Sharing the kinetic energy among the terms of a Coulomb, logarithmic and linear potential for bottom–charm mesons

In the continuum in three dimensions, H = −0.4∇² + V(r), in GeV and GeV⁻¹, for a reduced mass of 1.25, with V(r) = −0.25/r + 0.4 ln r + 0.1r. Bound the lowest level E for ℓ = 0, ℓ = 1 and ℓ = 3 by splitting H into three one-term problems. Errors, in brackets, are relative to the kinetic energy.

Bounds are rounded outwards (lower ones down, upper ones up), and the scaled levels ε are rounded down. Errors come from the printed numbers.

Give each term a share x of T = −0.4∇². The lowest level of a sum is at least the sum of the lowest levels, which by scaling are 0.15625ε/x for −0.25/r, 0.4[ε − ½ ln(1/x)] for 0.4 ln r and 0.4·0.25^(2/3) x^(1/3) ε for 0.1r. Each ε is the level for coefficients of unit size. It depends on λ, where the centrifugal term is (λ² − ¼)/r². For −1/r, ε = −1/(1 + 2λ)². Validated node counts bound ε from below in the other cases. The best shares make ⟨T⟩ equal in the pieces' own ground states. Next, λ²/r² can have its own shares y, so that a piece's kinetic part is proportional to x(−d²/dr² − 1/(4r²)) + yλ²/r², and its own λ is λ√(y/x). The best y make the pieces agree on ⟨1/r²⟩ too. Moments are uncertified, as is a piece's slack, which is its energy in the true state minus its lowest level. Errors are measured from the middle of the true level's interval.

For ℓ = 0, λ = 0.5, and the true level has 0.373503 < E < 0.373504, ⟨T⟩ ≈ 0.392 and ⟨1/r²⟩ ≈ 1.66. With ε = −0.25, 1.04433 and 2.3381, equal shares give −0.1172 + 0.1980 + 0.2573, or E ≥ 0.338 (9.1%), and ⟨T⟩ ≈ 0.352, 0.600 and 0.257. Shares 0.315, 0.509 and 0.176 give −0.12401 + 0.28267 + 0.20800, or E ≥ 0.3666 (1.8%), with ⟨T⟩ ≈ 0.394, 0.393 and 0.394, and ⟨1/r²⟩ ≈ 1.97, 1.60 and 1.42. With both kinds of share:
term | x | y | own λ | ε | level | ⟨1/r²⟩ | share of slack
−0.25/r | 0.23 | 0.42 | 0.67566 | −0.180873 | −0.12288 | 1.68 | 58%
0.4 ln r | 0.55 | 0.456 | 0.45527 | 1.0073 | 0.28335 | 1.68 | 3%
0.1r | 0.22 | 0.124 | 0.37538 | 2.19583 | 0.21042 | 1.68 | 39%
This sums to E ≥ 0.3708 (0.69%), so y removes 61% of the error. The radial function exp(−½(r/b)²) has ⟨H⟩ ≈ 0.6/b² − 0.282095/b + 0.00729799 + 0.4 ln b + 0.112838b. At b = 1.25 that is 0.3840 − 0.2257 + 0.0966 + 0.1410, so E ≤ 0.396 (5.7%). The radial function exp(−½(r/b)^1.4) has ⟨H⟩ ≈ 0.286453/b² − 0.207207/b + 0.146006 + 0.4 ln b + 0.164648b. At b = 0.855 that is 0.391851 − 0.242347 + 0.083344 + 0.140774, so E ≤ 0.37363 (0.032%).

For ℓ = 1, λ = 1.5, and the true level has 0.8327089 < E < 0.8327090, ⟨T⟩ ≈ 0.382 and ⟨1/r²⟩ ≈ 0.285. With ε = −0.0625, 1.64114 and 3.36125, equal shares give −0.0293 + 0.4367 + 0.3700, or E ≥ 0.777 (15%), and ⟨T⟩ ≈ 0.0879, 0.600 and 0.370. Shares 0.16, 0.523 and 0.317 give −0.06104 + 0.52682 + 0.36381, or E ≥ 0.8295 (0.84%), with ⟨T⟩ ≈ 0.381, 0.382 and 0.383, and ⟨1/r²⟩ ≈ 0.318, 0.287 and 0.268. With both kinds of share:
term | x | y | own λ | ε | level | ⟨1/r²⟩
−0.25/r | 0.089 | 0.191 | 2.1974 | −0.0343593 | −0.060322 | 0.286
0.4 ln r | 0.511 | 0.53 | 1.5276 | 1.65351 | 0.527127 | 0.285
0.1r | 0.4 | 0.279 | 1.2527 | 3.12407 | 0.365393 | 0.285
This sums to E ≥ 0.83219 (0.14%), so y removes 84% of the error. The radial function r exp(−½(r/b)^1.5) has ⟨H⟩ ≈ 0.4859334/b² − 0.1353932/b + 0.2790767 + 0.4 ln b + 0.2159704b. At b = 1.13 that is 0.3805571 − 0.1198170 + 0.3279638 + 0.2440466, so E ≤ 0.832751 (0.011%).

For ℓ = 3, λ = 3.5, and the true level has 1.3484712 < E < 1.3484713, ⟨T⟩ ≈ 0.441 and ⟨1/r²⟩ ≈ 0.0736. With ε = −0.015625, 2.28414 and 5.05092, equal shares give −0.0073 + 0.6939 + 0.5559, or E ≥ 1.242 (24%), and ⟨T⟩ ≈ 0.0220, 0.600 and 0.556. Shares 0.0744, 0.454 and 0.4716 give −0.03281 + 0.75572 + 0.62409, or E ≥ 1.3470 (0.33%), with ⟨T⟩ ≈ 0.441, 0.441 and 0.441, and ⟨1/r²⟩ ≈ 0.0788, 0.0747 and 0.0721. With both kinds of share:
term | x | y | own λ | ε | level | ⟨1/r²⟩
−0.25/r | 0.034 | 0.0824 | 5.4487 | −0.00706476 | −0.032467 | 0.0737
0.4 ln r | 0.39 | 0.4676 | 3.8324 | 2.36007 | 0.755706 | 0.0736
0.1r | 0.576 | 0.45 | 3.0936 | 4.7329 | 0.625108 | 0.0737
This sums to E ≥ 1.34834 (0.030%), so y removes 91% of the error. The radial function r³ exp(−½(r/b)^1.6) has ⟨H⟩ ≈ 0.9198297/b² − 0.09357559/b + 0.40892663 + 0.4 ln b + 0.28830788b. At b = 1.44 that is 0.4435907 − 0.0649830 + 0.5547839 + 0.4151633, so E ≤ 1.348555 (0.019%).